Chiral Rabi model with a Stark term: which of two sectors lies lower

A doublet (σz = ±1, σ₊ = σ₋† = |↑⟩⟨↓|) couples to untruncated oscillators a and b. In units of a's quantum,
H = a†a + b†b + 0.1σz + 0.1σz a†a + 0.6(aσ₊ + a†σ₋) + 0.6(b†σ₊ + bσ₋).
E₁ is the lowest energy among the states that H connects to |0,0,↓⟩ (no quanta in a, none in b), and E₂ the same for |0,1,↓⟩. Enclose E₂ − E₁.

Bounds are rounded outwards (lower ones down, upper ones up), and pivots are rounded down. Gaps come from the printed numbers.

First sector. aσ₊ annihilates |0,0,↓⟩, and b†σ₊ and a†σ₋ alternately generate |0,0,↓⟩, |0,1,↑⟩, |1,1,↓⟩, |1,2,↑⟩, |2,2,↓⟩, …. In this chain d(n) = ⟨n|H|n⟩ and β(n) = ⟨n−1|H|n⟩², counting sites from 0.
|j,j,↓⟩: d(2j) = j + j − 0.1 − 0.1j = 1.9j − 0.1, β(2j) = 0.36j.
|j,j+1,↑⟩: d(2j+1) = j + (j+1) + 0.1 + 0.1j = 2.1j + 1.1, β(2j+1) = 0.36(j+1).
Thus d = −0.1, 1.1, 1.8, 3.2, 3.7, 5.3, 5.6, 7.4, … and β = 0, 0.36, 0.36, 0.72, 0.72, 1.08, 1.08, 1.44, ….

Second sector. aσ₊ annihilates |0,1,↓⟩, and b†σ₊ and a†σ₋ alternately generate |0,1,↓⟩, |0,2,↑⟩, |1,2,↓⟩, |1,3,↑⟩, |2,3,↓⟩, ….
|j,j+1,↓⟩: d(2j) = j + (j+1) − 0.1 − 0.1j = 1.9j + 0.9, β(2j) = 0.36j.
|j,j+2,↑⟩: d(2j+1) = j + (j+2) + 0.1 + 0.1j = 2.1j + 2.1, β(2j+1) = 0.36(j+2).
Thus d = 0.9, 2.1, 2.8, 4.2, 4.7, 6.3, 6.6, 8.4, … and β = 0, 0.72, 0.36, 1.08, 0.72, 1.44, 1.08, 1.8, ….

In the first sector, ψ = (20, −9, 3, −1) has Σψ² = 491 and Σdψ² = −40 + 89.1 + 16.2 + 3.2 = 68.5, and the links subtract 2(180√0.36 + 27√0.36 + 3√0.72) ≥ 253.49, so ⟨H⟩ ≤ (68.5 − 253.49)/491 ≤ −0.376. For any weight q > 0, a link can lower the energy by at most qψ(n)² + (β/q)ψ(n−1)², by a completed square. So H ≥ diag R, with R(n) = d(n) − q(n) − β(n+1)/q(n+1) and q(0) = 0. In the second sector, q(2j) = j and q(2j+1) = j+2 give
R(2j) = 1.9j + 0.9 − j − 0.36 = 0.9j + 0.54,
R(2j+1) = 2.1j + 2.1 − (j+2) − 0.36 = 1.1j − 0.26.
Beyond site 3, R(n) ≥ R(5) = 1.94 ≥ x = 0.42, so there the pivots of H − x, eliminated inwards by p(n) = d(n) − x − β(n+1)/p(n+1), are at least q(n). From q(4) = 2, rounding down:
p(3): 3.78 − 0.72/2 → 3.42
p(2): 2.38 − 1.08/3.42 → 2.064
p(1): 1.68 − 0.36/2.064 → 1.505
p(0): 0.48 − 0.72/1.505 → 0.001
All are positive, so E₂ ≥ 0.42 > −0.376 ≥ E₁.

Conversely, for E₂, ψ = (20, −11, 3, −1) has Σψ² = 531 and Σdψ² = 360 + 254.1 + 25.2 + 4.2 = 643.5, and the links subtract 2(220√0.72 + 33√0.36 + 3√1.08) ≥ 419.18, so ⟨H⟩ ≤ (643.5 − 419.18)/531 ≤ 0.423. For E₁, q(2j) = 1.6j and q(2j+1) = 1.6(j+1) give
R(2j) = 1.9j − 0.1 − 1.6j − 0.225 = 0.3j − 0.325,
R(2j+1) = 2.1j + 1.1 − 1.6(j+1) − 0.225 = 0.5j − 0.725.
Beyond site 3, R(n) ≥ R(4) = 0.275 ≥ x = −0.379, and from q(4) = 3.2:
p(3): 3.579 − 0.72/3.2 → 3.354
p(2): 2.179 − 0.72/3.354 → 1.964
p(1): 1.479 − 0.36/1.964 → 1.295
p(0): 0.279 − 0.36/1.295 → 0.001
Hence 0.796 ≤ E₂ − E₁ ≤ 0.423 + 0.379 = 0.802.

With more digits, and the two gaps' sum relative to the splitting of about 0.800:
last site kept | E₁ | E₂ | both gaps/splitting | decided | time
1 | [−0.386, −0.348] | [0.373, 0.461] | 0.16 | yes | 5 ms
2 | [−0.3783, −0.3749] | [0.4204, 0.4268] | 0.012 | yes | 6 ms
3 | [−0.37806, −0.37784] | [0.42132, 0.42192] | 0.0010 | yes | 5 ms
4 | [−0.378019, −0.378008] | [0.421632, 0.421658] | 4.6e-5 | yes | 5 ms
So 0.799640 ≤ E₂ − E₁ ≤ 0.799677 from the last row, against 1 without the coupling. The last row's upper states have ⟨a†a⟩ ≈ 0.0173, ⟨b†b⟩ ≈ 0.192 and ⟨σz⟩ ≈ −0.651, against ⟨a†a⟩ ≈ 0.0214, ⟨b†b⟩ ≈ 1.26 and ⟨σz⟩ ≈ −0.525 (uncertified).

With the couplings scaled by λ:
λ | E₂ − E₁
0.25 | [0.981, 0.982]
0.5 | [0.934, 0.935]
0.75 | [0.869, 0.870]
1 | [0.799, 0.800]
1.25 | [0.729, 0.730]
1.5 | [0.661, 0.662]
2 | [0.537, 0.538]